Ground-state phase diagram of the Ising model on the double hcp lattice

The infinite double hcp lattice has sites (0,0,0), (0,0,2) of type A and (0,1,−1), (1,0,1) of type B, repeated with periods (1,1,0), (−1,2,0) and (0,0,4), with metric R² = x² + xy + y² + 2z². Each site has a spin σ = ±1, and H = Σ J σᵢσⱼ, counting each pair once, with couplings labelled by symmetry class.

class | R² | example | pairs per site
1 | 3 | (0,0,0) to (1,0,1), A–B | 3
1′ | 3 | (0,0,0) to (1,1,0), A–A | 3/2
1″ | 3 | (1,0,1) to (0,2,1), B–B | 3/2
2 | 6 | (0,0,0) to (0,2,1), A–B | 3

Bound the ground-state energy per site, E₀, for all real J₁, J₁′, J₁″ and J₂.

With spatial averages C = ⟨σᵢσⱼ⟩, the energy per site is E = 3J₁C₁ + (3/2)J₁′C₁′ + (3/2)J₁″C₁″ + 3J₂C₂. An inequality that holds in every state of a small cluster can be averaged over all the cluster's symmetry images. That makes it a linear constraint on these moments in any configuration, periodic or not. Below, a, b, c, … are the values on a cluster's sites, in order, and brackets give the classes of their pairs.

On the equilateral triangle a (0,0,0), b (0,−1,1), c (1,0,1) [ab, ac in class 1; bc in 1″], ⟨(b+c−a)²⟩ = 3 − 4C₁ + 2C₁″ ≥ 1, as the sum is odd, so L₁ = 1 − 2C₁ + C₁″ ≥ 0.
On the equilateral triangle a (0,0,0), b (1,1,0), c (1,0,1) [ac, bc in 1; ab in 1′], (a+b−c)² ≥ 1 gives L₂ = 1 − 2C₁ + C₁′ ≥ 0.
On (0,0,0), (1,1,0), (0,2,1) [bc in 1; ab in 1′; ac in 2], (a−b+c)² ≥ 1 gives L₃ = 1 − C₁ − C₁′ + C₂ ≥ 0.
On (0,0,0), (1,0,1), (0,2,1) [ab in 1; bc in 1″; ac in 2], (a−b+c)² ≥ 1 gives L₄ = 1 − C₁ − C₁″ + C₂ ≥ 0.
On (1,0,1), (2,1,1), (0,2,1) [all pairs in class 1″], (a+b+c)² ≥ 1 gives L₅ = 1 + 3C₁″ ≥ 0.
On (2,−1,0), (0,0,0), (1,1,0) [all pairs in class 1′], (a+b+c)² ≥ 1 gives L₆ = 1 + 3C₁′ ≥ 0.
On the sites of L₃, (b+c−a)² ≥ 1 gives L₇ = 1 + C₁ − C₁′ − C₂ ≥ 0.
On the sites of L₄, (a+b−c)² ≥ 1 gives L₈ = 1 + C₁ − C₁″ − C₂ ≥ 0.
On the sites of L₁, (a+b+c)² ≥ 1 gives L₉ = 1 + 2C₁ + C₁″ ≥ 0.
On the sites of L₂, (a+b+c)² ≥ 1 gives L₁₀ = 1 + 2C₁ + C₁′ ≥ 0.
On a (0,0,0), b (1,1,0), c (1,0,1), d (−1,1,1), e (0,2,1) [ac, ad, bc, be in 1; ab in 1′; cd, ce, de in 1″; ae, bd in 2], ⟨(c+d+e−a−b)²⟩ = 5 − 8C₁ + 2C₁′ + 6C₁″ − 4C₂ ≥ 1, so L₁₁ = 2 − 4C₁ + C₁′ + 3C₁″ − 2C₂ ≥ 0.
On a (0,0,0), b (1,1,0), c (−1,2,0), d (1,0,1), e (0,2,1) [ad, bd, be, ce in 1; ab, ac, bc in 1′; de in 1″; ae, cd in 2], ⟨(a+b+c−d−e)²⟩ = 5 − 8C₁ + 6C₁′ + 2C₁″ − 4C₂ ≥ 1, so L₁₂ = 2 − 4C₁ + 3C₁′ + C₁″ − 2C₂ ≥ 0.
On the sites of L₁₁, ⟨(a+b+c+d+e)²⟩ = 5 + 8C₁ + 2C₁′ + 6C₁″ + 4C₂ ≥ 1, so L₁₃ = 2 + 4C₁ + C₁′ + 3C₁″ + 2C₂ ≥ 0.
On the sites of L₁₂, ⟨(a+b+c+d+e)²⟩ = 5 + 8C₁ + 6C₁′ + 2C₁″ + 4C₂ ≥ 1, so L₁₄ = 2 + 4C₁ + 3C₁′ + C₁″ + 2C₂ ≥ 0.

These enclose a polytope with 10 vertices. As E is linear, its least value at a vertex bounds E₀ from below.

vertex | k with Lₖ = 0 | C₁ | C₁′ | C₁″ | C₂ | E
I | 1, 2, 3, 4, 7, 8, 11, 12 | 1 | 1 | 1 | 1 | (6J₁ + 3J₁′ + 3J₁″ + 6J₂)/2
II | 3, 4, 7, 8, 9, 10, 13, 14 | −1 | 1 | 1 | −1 | (3J₁′ + 3J₁″ − 6J₁ − 6J₂)/2
III | 1, 2, 3, 4, 5, 6, 13, 14 | 1/3 | −1/3 | −1/3 | −1 | (2J₁ − J₁′ − J₁″ − 6J₂)/2
IV | 5, 6, 7, 8, 9, 10, 11, 12 | −1/3 | −1/3 | −1/3 | 1 | (6J₂ − 2J₁ − J₁′ − J₁″)/2
V | 1, 3, 5, 7, 11 | 1/3 | 1 | −1/3 | 1/3 | (2J₁ + 3J₁′ − J₁″ + 2J₂)/2
VI | 2, 4, 6, 8, 12 | 1/3 | −1/3 | 1 | 1/3 | (2J₁ − J₁′ + 3J₁″ + 2J₂)/2
VII | 3, 5, 7, 9, 13 | −1/3 | 1 | −1/3 | −1/3 | (3J₁′ − 2J₁ − J₁″ − 2J₂)/2
VIII | 4, 6, 8, 10, 14 | −1/3 | −1/3 | 1 | −1/3 | (3J₁″ − 2J₁ − J₁′ − 2J₂)/2
IX | 1, 2, 5, 6, 11, 12 | 1/3 | −1/3 | −1/3 | −1/3 | (2J₁ − J₁′ − J₁″ − 2J₂)/2
X | 5, 6, 9, 10, 13, 14 | −1/3 | −1/3 | −1/3 | 1/3 | (2J₂ − 2J₁ − J₁′ − J₁″)/2

Periodic structures realize these:
I: σ = +1 everywhere.
II: σ = +1 on type A and σ = −1 on type B.
III: σ = −1 only where x + y + z ≡ 0 mod 2 (8-site cell).
IV: σ = −1 only where x + y ≡ 0 mod 2 (8-site cell).
V: σ = +1 only where 2x + 3z ≡ 1 mod 6 (12-site cell).
VI: σ = −1 only where 4x + 3z ≡ 0, 2 mod 12 (12-site cell).
VII: σ = +1 only where 2x + 2y + 3z ≡ 1, 3 mod 6 (12-site cell).
VIII: σ = −1 only where 2x + 3z ≡ 0, 2 mod 6 (12-site cell).
IX: σ = −1 only where y ≡ 0, 1 mod 4 (16-site cell).
X: σ = −1 only where y + 2z ≡ 0, 1 mod 4 (16-site cell).

As all 10 are realized, the bound is always exact. A realized vertex is a ground state wherever no adjacent vertex (in brackets) is lower, for example:
VIII: J₁′ ≥ J₁ + J₂ (II), J₁ ≥ J₁″ + J₂ (III), 2J₂ ≥ J₁″ (IV), J₁ + J₂ ≥ 0 (VI), J₂ ≥ J₁″ (X).
IX: J₁ + J₁′ + J₁″ + 2J₂ ≥ 0 (I), J₂ ≤ 0 (III), 2J₂ ≥ J₁ (IV), J₁′ + J₂ ≥ 0 (V), J₁″ + J₂ ≥ 0 (VI).
X: J₁′ + J₁″ ≥ J₁ + 2J₂ (II), J₁ ≥ 2J₂ (III), J₂ ≥ 0 (IV), J₁′ ≥ J₂ (VII), J₁″ ≥ J₂ (VIII).

The last table starts from the box in which each moment has its own range, and admits the Lₖ by cluster size. It counts the region's vertices and those that a structure realizes. The searches whose results were kept took 1 s.

inequalities | vertices | realized | relative volume
none | 16 | 2 | 13.5
up to 3 sites | 14 | 8 | 1.28
up to 5 sites | 10 | 10 | 1.00